Ising model on the triangular bilayer, with J₁, J₁′, J₂ and Y

The infinite triangular bilayer consists of the integer points (x, y, z) with z = 0 or 1, with metric R² = x² + xy + y² + z². Each site has a spin σ = ±1, and H = Σ J σᵢσⱼ + Σ Y σᵢσⱼσₖσₗ, counting each pair once, with couplings labelled by symmetry class. Y acts on every image of the square (0,0,0), (1,0,0), (0,0,1), (1,0,1) (3/2 per site).

class | R² | example | pairs per site
1 | 1 | (0,0,0) to (1,0,0), Δz = 0 | 3
1′ | 1 | (0,0,0) to (0,0,1), Δz = ±1 | 1/2
2 | 2 | (0,0,0) to (1,0,1) | 3

Bound the ground-state energy per site, E₀, for (J₁, J₁′, J₂, Y) = (3, 2, −2, 1), (4, −1, 1, 1), (3, 2, −1, −1) and (3, −1, 1, −1).

With spatial averages C = ⟨σᵢσⱼ⟩ and U = ⟨σᵢσⱼσₖσₗ⟩, the energy per site is E = 3J₁C₁ + (1/2)J₁′C₁′ + 3J₂C₂ + (3/2)YU. An inequality that holds in every state of a small cluster can be averaged over all the cluster's symmetry images. That makes it a linear constraint on these moments in any configuration, periodic or not. Below, a, b, c, … are the values on a cluster's sites, in order, and brackets give the classes of their pairs. Each step adds a constraint that the last optimum violates, and minimizes E again. The steps were picked from a wider search, with the final certificate known.

For (3, 2, −2, 1), E = 9C₁ + C₁′ − 6C₂ + (3/2)U. Term by term, E ≥ −35/2 at the moments (C₁, C₁′, C₂, U) = (−1, −1, 1, −1).
On the triangle a (0,0,0), b (0,1,0), c (1,0,1) [ab in class 1; ac, bc in 2], ⟨(a+b−c)²⟩ = 3 + 2C₁ − 4C₂ ≥ 1, as the sum is odd, so L₁ = 1 + C₁ − 2C₂ ≥ 0. It was −2 at the last optimum; now linear programming gives E ≥ −23/2 at (−1, −1, 0, −1).
On the equilateral triangle a (0,0,0), b (1,0,0), c (0,1,0) [all pairs in class 1], (a+b+c)² ≥ 1 gives L₂ = 1 + 3C₁ ≥ 0. It was −2; now E ≥ −15/2 at (−1/3, −1, 1/3, −1).
On the square a (0,0,0), b (1,0,0), c (0,0,1), d (1,0,1) [ab, cd in 1; ac, bd in 1′; ad, bc in 2; abcd in U], ⟨(1−a)(1−b)(1−c)(1−d) + (1+a)(1+b)(1+c)(1+d)⟩ = 2 + 4C₁ + 4C₁′ + 4C₂ + 2U, so L₃ = 1 + 2C₁ + 2C₁′ + 2C₂ + U ≥ 0. It was −2; now E ≥ −13/2 at (−1/3, 0, 1/3, −1).
On the sites of L₃, ⟨(1−a)(1−b)(1+c)(1+d) + (1+a)(1+b)(1−c)(1−d)⟩ = 2 + 4C₁ − 4C₁′ − 4C₂ + 2U, so L₄ = 1 + 2C₁ − 2C₁′ − 2C₂ + U ≥ 0. It was −4/3; now E ≥ −35/6 at (−1/3, −1/3, 1/3, −1/3).
The certificate is E + 35/6 = (7/2)L₁ + (5/6)L₂ + L₃ + (1/2)L₄, in which no term is negative. From above, a search of periodic cells suggests σ = −1 only where x − y + z ≡ 0 mod 3 (6-site cell). Per cell 12 of 18, 2 of 3 and 6 of 18 pairs are antiparallel, which matches the optimum, so E₀ = −35/6.
Relative to the ordering energy (a uniformly random configuration’s energy minus this one’s), 35/6, the gap went 200%, 97%, 29%, 11%, 0, and dropping one constraint reopens it to 80% (L₁), 29% (L₂), 29% (L₃) or 11% (L₄). For general couplings the multipliers are (J₁′ − 6J₂)/4 on L₁, (12J₁ − J₁′ + 6J₂ − 12Y)/12 on L₂, (J₁′ + 6Y)/8 on L₃ and (6Y − J₁′)/8 on L₄. Varying J₁′ alone, the proof holds for −6 ≤ J₁′ ≤ 6. Above 6 the structure is beaten by σ = −1 only where y + z ≡ 0 mod 2 (4-site cell), with moments (−1/3, −1, 1/3, 1).

For (4, −1, 1, 1), E = 12C₁ − (1/2)C₁′ + 3C₂ + (3/2)U. With L₁ to L₄, E ≥ −8 at (−1/3, 1, −1, −1/3).
On the sites of L₁, (a+b+c)² ≥ 1 gives L₅ = 1 + C₁ + 2C₂ ≥ 0. It was −4/3; now E ≥ −17/3 at (−1/3, 1/3, −1/3, −1/3).
The certificate is E + 17/3 = (29/12)L₂ + (5/8)L₃ + (7/8)L₄ + (7/4)L₅. Take σ = −1 only at (0,0,0), (0,0,1), (1,0,1), with periods (1,1,0), (−1,2,0) (6-site cell). Per cell 12 of 18, 1 of 3 and 12 of 18 pairs are antiparallel, which matches the optimum, so E₀ = −17/3.
Relative to the ordering energy, 17/3, the gap went 41%, 0, and dropping one constraint reopens it to 85% (L₂), 15% (L₃), 24% (L₄) or 41% (L₅). As C₂ = −1/3 − (1/6)L₂ + (1/2)L₅, any configuration within ε of E₀ has −1/3 − (2/29)ε ≤ C₂ ≤ −1/3 + (2/7)ε.

For (3, 2, −1, −1), E = 9C₁ + C₁′ − 3C₂ − (3/2)U. With L₁ to L₅, E ≥ −13/2 at (−1/3, −1, 1/3, 1).
The certificate is E + 13/2 = (3/2)L₁ + (5/2)L₂ + (1 + C₁′) + (3/2)(1 − U). Take σ = −1 only where y + z ≡ 0 mod 2 (4-site cell). Per cell 8 of 12, 2 of 2 and 4 of 12 pairs are antiparallel, which matches the optimum, so E₀ = −13/2.
Relative to the ordering energy, 13/2, dropping one constraint reopens the gap to 31% (L₁) or 62% (L₂). For general couplings the multipliers are −3J₂/2 on L₁, (2J₁ + J₂)/2 on L₂, J₁′/2 on (1 + C₁′) and −3Y/2 on (1 − U). Varying Y alone, the proof holds for Y ≤ 0.

For (3, −1, 1, −1), E = 9C₁ − (1/2)C₁′ + 3C₂ − (3/2)U. With L₁ to L₅, E ≥ −6 at (−1/3, 1, −1/3, 1).
The certificate is E + 6 = (5/2)L₂ + (3/2)L₅ + (1/2)(1 − C₁′) + (3/2)(1 − U). Take σ = −1 only where y ≡ 0 mod 2 (4-site cell). Per cell 8 of 12, 0 of 2 and 8 of 12 pairs are antiparallel, which matches the optimum, so E₀ = −6.
Relative to the ordering energy, 6, dropping one constraint reopens the gap to 75% (L₂) or 33% (L₅). The simpler choice of σ = −1 only where z ≡ 0 mod 2 (2-site cell) has moments (1, −1, −1, 1), so the certificate's nonzero terms are L₂ = 4 and 1 − C₁′ = 2, and it lies (5/2)·4 + (1/2)·2 = 11 above the lower bound.

The searches whose results were kept took 0.02 s, with candidate clusters and inequalities already listed.